Free energy of the spin-½ XXZ model on the square lattice with two types of bond at T = 6

The infinite square lattice has sites A and B in each cell (x,y). With a bare letter meaning cell 0, the bonds of type 1 are the translates of A–A(0,1), A–B and B–B(0,1); those of type 2 are the translates of A–B(−1,0). Each site has Pauli matrices X, Y, Z, and H is the sum of −XᵢXⱼ − YᵢYⱼ + 2 ZᵢZⱼ over bonds of type 1 and −(1/2) XᵢXⱼ − (1/2) YᵢYⱼ + ZᵢZⱼ over bonds of type 2. Bound f = −T ln tr e^(−H/T) per site.

Bounds are rounded outwards (lower ones down, upper ones up). Gaps and their scale Δ come from the printed numbers, and Δ is rounded up.

Cover the lattice with copies of a tile of N sites. The product of their Gibbs states gives Nf ≤ −T ln tr e^(−H_tile/T) + ⟨cut bonds⟩ (Gibbs–Bogoliubov).

The tile 1 = A, 2 = B has these levels, with Sᶻ = ΣZᵢ/2.
Sᶻ = 0: on ↑↓, ↓↑, [−2, −2; −2, −2] gives −4, 0
Sᶻ = ±1: 2
The trace is e^(2/3) + 1 + 2e^(−1/3) ≈ 4.3808, and the cut bonds average zero, so f ≤ −4.4316.

The tile 1 = A(0,−1), 2 = B(0,−1), 3 = A, 4 = B, repeated by (1,0) and (0,2), has these levels.
Sᶻ = 0: on ↑↑↓↓, ↑↓↑↓, ↑↓↓↑, ↓↑↑↓, ↓↑↓↑, ↓↓↑↑, [0, 0, −2, −2, 0, 0; 0, 0, −2, −2, 0, 0; −2, −2, −8, 0, −2, −2; −2, −2, 0, −8, −2, −2; 0, 0, −2, −2, 0, 0; 0, 0, −2, −2, 0, 0] gives −4 − 4√3, −8, 0 (×3), −4 + 4√3
Sᶻ = ±1: on ↑↑↑↓, ↑↑↓↑, ↑↓↑↑, ↓↑↑↑, [0, −2, −2, 0; −2, 0, 0, −2; −2, 0, 0, −2; 0, −2, −2, 0] gives −4, 0 (×2), 4
Sᶻ = ±2: 8
The trace is e^(1.82137) + e^(4/3) + 2e^(2/3) + 7 + e^(−0.4880) + 2e^(−2/3) + 2e^(−4/3) ≈ 23.037, so f ≤ −4.7056.

These are the bounds from the tiles found to keep the most squared coupling, with times that leave out that search.
N | bonds kept | f ≤ | time
2 | 1 of 4 | −4.4316 | 0.01 s
4 | 4 of 8 | −4.7056 | <0.01 s
6 | 7 of 12 | −4.7919 | <0.01 s
8 | 10 of 16 | −4.8353 | 0.02 s
10 | 13 of 20 | −4.8613 | 0.08 s
12 | 16 of 24 | −4.8787 | 2 s

Now order the sites by y, then x, then letter. Give each a shield, a few earlier sites, and let h be its bonds to earlier sites. By strong subadditivity, f is at least the mean over sites of ⟨h⟩ − T[S(site and shield) − S(shield)]. Each term alone is at least −T ln λmax(R), where R is e^(−h/T) traced over the site.
A has the earlier neighbours B(−1,0), A(0,−1), and R has eigenvalues 2.050, 2.184, 2.357 (×2). Its shield then grows by B(0,−1), A(1,−1), B(1,−1), A(−1,0).
B has the earlier neighbours A, B(0,−1), and R has eigenvalues 2.000, 2.287, 2.640 (×2). Its shield then grows by A(1,−1), B(1,−1), B(−1,0), A(2,−1).
So −3 ln(2.357 × 2.640) gives f ≥ −5.49. The Markov entropy decomposition instead minimizes that mean over density matrices that agree wherever their images under H's symmetries overlap, with shields grown to k sites. Its gap to the best tiling's f ≤ −4.8787 is given relative to Δ = 0.909, the most that the best lower bound lets f lie below −T ln 2.
k | unknown averages | f ≥ | gap/Δ | time
2 | 10 | −5.3496 | 52% | 0.1 s
3 | 23 | −5.1201 | 27% | 0.1 s
4 | 113 | −5.0794 | 22% | 0.3 s
5 | 431 | −5.0721 | 21% | 1 s
6 | 1609 | −5.0678 | 21% | 29 s

These are some uncertified averages in the density matrices that attain those bounds, with a dash where none of them holds the sites.
average | k = 2 | k = 3 | k = 6
⟨XX⟩ on A, A(0,1) | 0.179 | 0.205 | 0.207
⟨ZZ⟩ on A, A(0,1) | −0.499 | −0.419 | −0.381
⟨XX⟩ on A, B | 0.186 | 0.158 | 0.199
⟨ZZ⟩ on A, B | −0.504 | −0.450 | −0.391
⟨XX⟩ on A, B(−1,0) | 0.109 | 0.076 | 0.082
⟨ZZ⟩ on A, B(−1,0) | −0.463 | −0.348 | −0.207
⟨ZZ⟩ on A, B(0,−1) | 0.799 | 0.344 | 0.222
⟨ZZ⟩ on B(−1,0), A(0,−1) | 0.827 | 0.381 | 0.131
⟨ZZ⟩ on B(−1,0), B(0,−1) | – | −0.780 | −0.087

For comparison, the high-temperature series −T ln 2 − (39/8)T⁻¹ − (25/8)T⁻² + (147/64)T⁻³ is no bound. It is set beside the bounds on f here.
T | k = 4 ≥ | tiles ≤ | series
24 | −16.845 | −16.806 | −16.844
12 | −8.749 | −8.667 | −8.744
6 | −5.080 | −4.878 | −5.048
3 | −4.023 | −3.472 | −3.967
3/2 | −4.077 | −3.182 | −4.998